Lower bounds from smaller clusters, for an exciton on a neutral donor with hole mass 10 and electron mass 1 in a plane

Four point charges move in a continuous plane, with H = Σ pᵢ²/2mᵢ + Σᵢ<ⱼ qᵢqⱼ/rᵢⱼ and ħ = 1. Particles 1 to 4 have charges +1, +1, −1, −1 and masses ∞, 10, 1, 1. E is the bottom of the spectrum, with identical particles symmetric in space. Labels such as 13 name groups of particles. Bound E by splitting H.

Bounds are rounded outwards (lower ones down, upper ones up). Gaps, and percentages of them, come from the printed numbers.

If H is split into pieces, E is at least the sum of their ground energies. An attraction −g/r with kinetic energy νk²/2, where the momentum k is conjugate to the separation, has the ground energy −2g²/ν. An isolated pair has ν = 1/mᵢ + 1/mⱼ:
attracting pairs | g | ν | energy alone
13, 14 | 1 | 1 | −2
23, 24 | 1 | 1.1 | −20/11

Drop the repulsions (12, 34) and divide each particle's kinetic energy equally among its attractions. Rounded down, the pairs get ν₁₃ = ν₁₄ = 0.5; ν₂₃ = ν₂₄ = 0.55, so E ≥ −2[2 × 1/0.5 + 2 × 1/0.55] ≥ −15.273. Better, particle 2 gives 0.5 to 23 and 0.5 to 24; 3 gives 0.53 to 13 and 0.47 to 23; 4 gives 0.53 to 14 and 0.47 to 24. Then ν₁₃ = ν₁₄ = 0.53; ν₂₃ = ν₂₄ = 0.52, and E ≥ −2[2 × 1/0.53 + 2 × 1/0.52] ≥ −15.240.

Any combination Σcₙpₙ with cⱼ − cᵢ = 1 (and c₁ = 0) is conjugate to the separation of i and j. A semidefinite program picks
k₁₃ = 0.157p₂ + p₃ + 0.066p₄, ν₁₃ = 0.613
k₁₄ = 0.157p₂ + 0.066p₃ + p₄, ν₁₄ = 0.613
k₂₃ = −0.233p₂ + 0.767p₃ − 0.082p₄, ν₂₃ = 0.642
k₂₄ = −0.233p₂ − 0.082p₃ + 0.767p₄, ν₂₄ = 0.642
To three decimals, Σνk² is 0.1p₂² + 0.998p₃² + 0.998p₄², and twice the kinetic energy is 0.1p₂² + p₃² + p₄². Unrounded, the latter minus the former is positive semidefinite. So E ≥ −2[2 × 1/0.613 + 2 × 1/0.642] ≥ −12.756.

A triple can also keep part of a repulsion. Each takes a positive part of the kinetic form, which fixes its three ν (rounded here, with their shares of the isolated values; the rest of each is spent in triples that lack that pair). Its energy is at least inf (hφ)/φ for its Hamiltonian h and any φ > 0 (Barta). Here log φ is a polynomial of 255 terms in compactified distances, and Bernstein expansions verify the infimum. With optimized shares:
134: potential −0.41/r₁₃ − 0.41/r₁₄ + 0.51/r₃₄, with ν₁₃ = 0.2674 (27%), ν₁₄ = 0.2674 (27%), ν₃₄ = 0.3255 (16%). Its pair 13 alone would have −1.257, and the triple is above −1.2714.
234: potential −0.39/r₂₃ − 0.39/r₂₄ + 0.49/r₃₄, with ν₂₃ = 0.2730 (25%), ν₂₄ = 0.2730 (25%), ν₃₄ = 0.1751 (8.8%). Its pair 23 alone would have −1.114, and the triple is above −1.1345.
123 (and likewise 124): potential −0.59/r₁₃ − 0.61/r₂₃ + 0.5/r₁₂, with ν₁₃ = 0.6190 (62%), ν₂₃ = 0.6699 (61%), ν₁₂ = 0.0098 (9.8%). Its pair 13 alone would have −1.125, and the triple is above −1.6938.
So E ≥ −1.2714 − 1.1345 − 2 × 1.6938 ≥ −5.794.

From above, 200 correlated Gaussians give E ≤ −4.576, in ball arithmetic. Relative to that energy:
pieces | E ≥ | gap | seconds
pairs, equal shares | −15.273 | 234% | –
pairs, tuned shares | −15.240 | 233% | –
pairs, mixed momenta | −12.756 | 179% | 0.02
triples | −5.794 | 27% | 130
Thus −5.794 ≤ E ≤ −4.576, from the row for triples. Triples close 85% of the gap that pairs leave.

The rest is uncertified. The triples' own trial energies add up to −5.723, so up to about 5.8% of their gap comes from bounding them, and the rest from the splitting. With the repulsions dropped, the best triples would give about −11.9. In the Gaussian state the repulsion is 2.06 (12) and 1.93 (34), or 49% of the pairs' gap of 8.180. Each triple's mean in that state exceeds its bound. The last column is the loss, relative to |E|, of the best splitting without that triple and its copies.
triple | mean | excess, over all copies | loss without it
134 | −0.8225 | 0.4489 | 14%
234 | −0.6589 | 0.4756 | 13%
123 (×2) | −1.5474 | 0.2928 | 78%

The relaxations' optimal ⟨1/r⟩, beside the Gaussian state's:
pairs | coupling | pairs' optimum | triples' optimum | Gaussians
12 | +1 | dropped | 1.9 | 2.06
13, 14 | −1 | 6.53 | 3.7 | 3.41
23, 24 | −1 | 6.23 | 3.5 | 3.16
34 | +1 | dropped | 1.0 | 1.93